Error bounds on the C4–C5 π bond order in isoxazole

Isoxazole, C₃H₃NO, is the planar ring O–N–CH–CH–CH, numbered 1 to 5 in that order. The ring atoms lie on a circle in the yz plane, with z pointing from its centre to O1 and numbers increasing from +z towards +y, and outside bonds are radial. It has O1–N2 = 1.38, N2–C3 = 1.31, C3–C4 = 1.43, C4–C5 = 1.37, C5–O1 = 1.33 and C–H = 1.09 Å. Ĥ is the Coulomb Hamiltonian of 6 π electrons (30 more are frozen) in 5 orbitals: π₁² π₂² π₃² of Hartree–Fock (RHF) in cc-pVDZ, and the 2 virtual π combinations closest to the STO-3G space. Its rounded integrals define a finite-basis problem, not the continuum one. Energies are in mEh, with totals counted from E(RHF) = −244.600 Eh. The Fock levels are π₁ −661 (57% on O1), π₂ −429 (40% on C3), π₃ −363 (37% on C4), π₄ 211 (32% on C5) and π₅ 331 (38% on C4). Percentages are uncertified weights of orbitals on atoms and, below, of vectors in excitations i → a of the RHF determinant (only the largest are listed).

ψ is the lowest of 50 ¹A′ states (in Cs), and A is the C4–C5 π bond order, ½(u†v + v†u) summed over spin, for their atomic p_x orbitals u and v. Operators are projected on these states. Atomic orbitals are the valence STO-3G functions, projected on the active orbitals and Löwdin-orthogonalized. Enclose ⟨A⟩ in ψ from the means E, a and standard deviations σ, Δ of Ĥ, A in trial states φ: the normalized Møller–Plesset wavefunctions through a given order. A sharp floor under the second level may be used. Bounds are rounded outwards. Widths are taken from the printed bounds; other table entries, intermediate steps and diagnostics use unrounded values.

As an exception, ratios quoted in the text come from the printed numbers. Bounds on sin θ are rounded up, and the worst-case cos θ down.

The one-electron matrix of A has the rounded eigenvalues −0.5, 0 (×3), 0.5. Filling the unrounded ones from either end with 3 pairs gives A₋ = −1 ≤ A ≤ A₊ = 1. Shell by shell, RHF gives 2×0.0818 (π₁) − 2×0.0231 (π₂) + 2×0.3492 (π₃) ≈ 0.816. The determinant's Δ² = 2×0.116² (π₂ → π₄) + 2×0.106² (π₃ → π₄) + 2×0.104² (π₂ → π₅) + 2×0.0698² (π₁ → π₅) + 2×0.0422² (π₃ → π₅) + … ≈ 0.292², and its σ² = 209² is 16% π₂ π₃ → π₄ π₅, 16% π₂² → π₄² and 15% π₃² → π₄². The second ¹A′ level (29% π₂ → π₄), rounded down, is β = 260. A verified Cholesky factorization of Ĥ − β plus a rank-one term proves that only ψ lies below it (this step needs the whole matrix, and is not timed below).

Write ψ = φ cos θ + χ sin θ, with χ ⊥ φ. Any admixture of levels above β adds to the spread of φ's energy, so (Temple, Eckart) tan θ ≤ σ/(β − E), which for order 1 is 86.61/(260 + 42.7): at worst, sin θ = 0.2751 and cos θ = 0.9614. If B ⪰ 0 has mean b in φ, Cauchy–Schwarz gives ⟨B⟩ ≥ ⟨ψ|B|φ⟩²/b ≥ (b cos θ − Δ sin θ)²/b for a positive bracket (Weinhold). Here a = 0.800 and Δ = 0.3320. For B = A + 1 the bracket is 1.800×0.9614 − 0.3320×0.2751 = 1.639, so ⟨A⟩ ≥ −1 + 1.639²/1.800 ≈ 0.49. For B = 1 − A the bracket is 0.200×0.9614 − 0.3320×0.2751 = 0.101, so ⟨A⟩ ≤ 1 − 0.101²/0.200 ≈ 0.95.

The same steps for each trial state, with the milliseconds taken to find it, give:
φ | dimension | ms | E | σ | a | Δ | sin θ ≤ | lower | upper
RHF | 1 | <0.1 | 0.0 | 209 | 0.816 | 0.292 | 0.628 | −0.17 | A₊
order 1 | 28 | 0.2 | −42.7 | 86.6 | 0.800 | 0.332 | 0.276 | 0.49 | 0.95
order 2 | 50 | 0.3 | −50.4 | 42.4 | 0.788 | 0.367 | 0.136 | 0.65 | 0.88
order 3 | 50 | 0.4 | −52.3 | 21.8 | 0.784 | 0.385 | 0.0697 | 0.72 | 0.84
order 4 | 50 | 0.4 | −52.8 | 11.2 | 0.782 | 0.394 | 0.0358 | 0.751 | 0.810
order 6 | 50 | 0.5 | −52.9 | 2.77 | 0.780 | 0.401 | 0.00885 | 0.772 | 0.787
order 8 | 50 | 0.6 | −52.9 | 0.599 | 0.7793 | 0.403 | 0.00192 | 0.7777 | 0.7809

The RHF value, 0.815704, is first excluded by order 4, and order 8 proves that correlation in this space lowers ⟨A⟩ by 0.0348 to 0.0381. The width at order 8 is 8.7% of 0.0366, the distance from RHF's 0.8157 to the uncertified true 0.7791.

Diagonalization (uncertified) gives E₀ = −52.93 and ⟨A⟩ = 0.77914, and locates the slack. For some of the trial states, the table compares the bound on sin θ that an exact E₀ would allow with the true value, and then shows what the error χ is made of and how much it changes ⟨A⟩:
φ | E − E₀ | Eckart's √((E − E₀)/(β − E₀)) | true sin θ | χ | unsigned cosine of χ and (A − a)φ | linear term, sin 2θ ⟨χ, Aφ⟩ | ⟨A⟩ − a
order 1 | 10 | 0.19 | 0.12 | 82% doubles | 0.12 | −0.0097 | −0.021
order 2 | 2.5 | 0.090 | 0.063 | 71% doubles | 0.14 | −0.0062 | −0.0093
order 3 | 0.63 | 0.045 | 0.032 | 65% doubles | 0.15 | −0.0037 | −0.0045
order 4 | 0.16 | 0.023 | 0.016 | 61% doubles | 0.18 | −0.0022 | −0.0024
order 6 | 0.0087 | 0.0053 | 0.0036 | 56% doubles | 0.24 | −0.00069 | −0.00070

At order 2, the bound on sin θ is 2.2 times the truth: it allows for an error only 313 above E₀, while the root-mean-square excitation is 678. For order 2, (A − a)φ is 61% singles and χ mainly doubles, and taking the two as parallel overstates the linear term 7.1-fold.

With order 8's sin θ ≤ 0.00192, the same quantity at some other places is bounded too:
place | range | RHF | a | Δ | lower | upper
O1–N2 | [−1, 1] | 0.3424 | 0.3410 | 0.417 | 0.3394 | 0.3427
N2–C3 | [−1, 1] | 0.833 | 0.7821 | 0.421 | 0.7804 | 0.7838
C3–C4 | [−1, 1] | 0.4875 | 0.4562 | 0.487 | 0.4542 | 0.4581
C5–O1 | [−1, 1] | 0.4716 | 0.4413 | 0.444 | 0.4395 | 0.4430

This proves the order O1–N2 < C5–O1 < C3–C4 < {C4–C5, N2–C3}.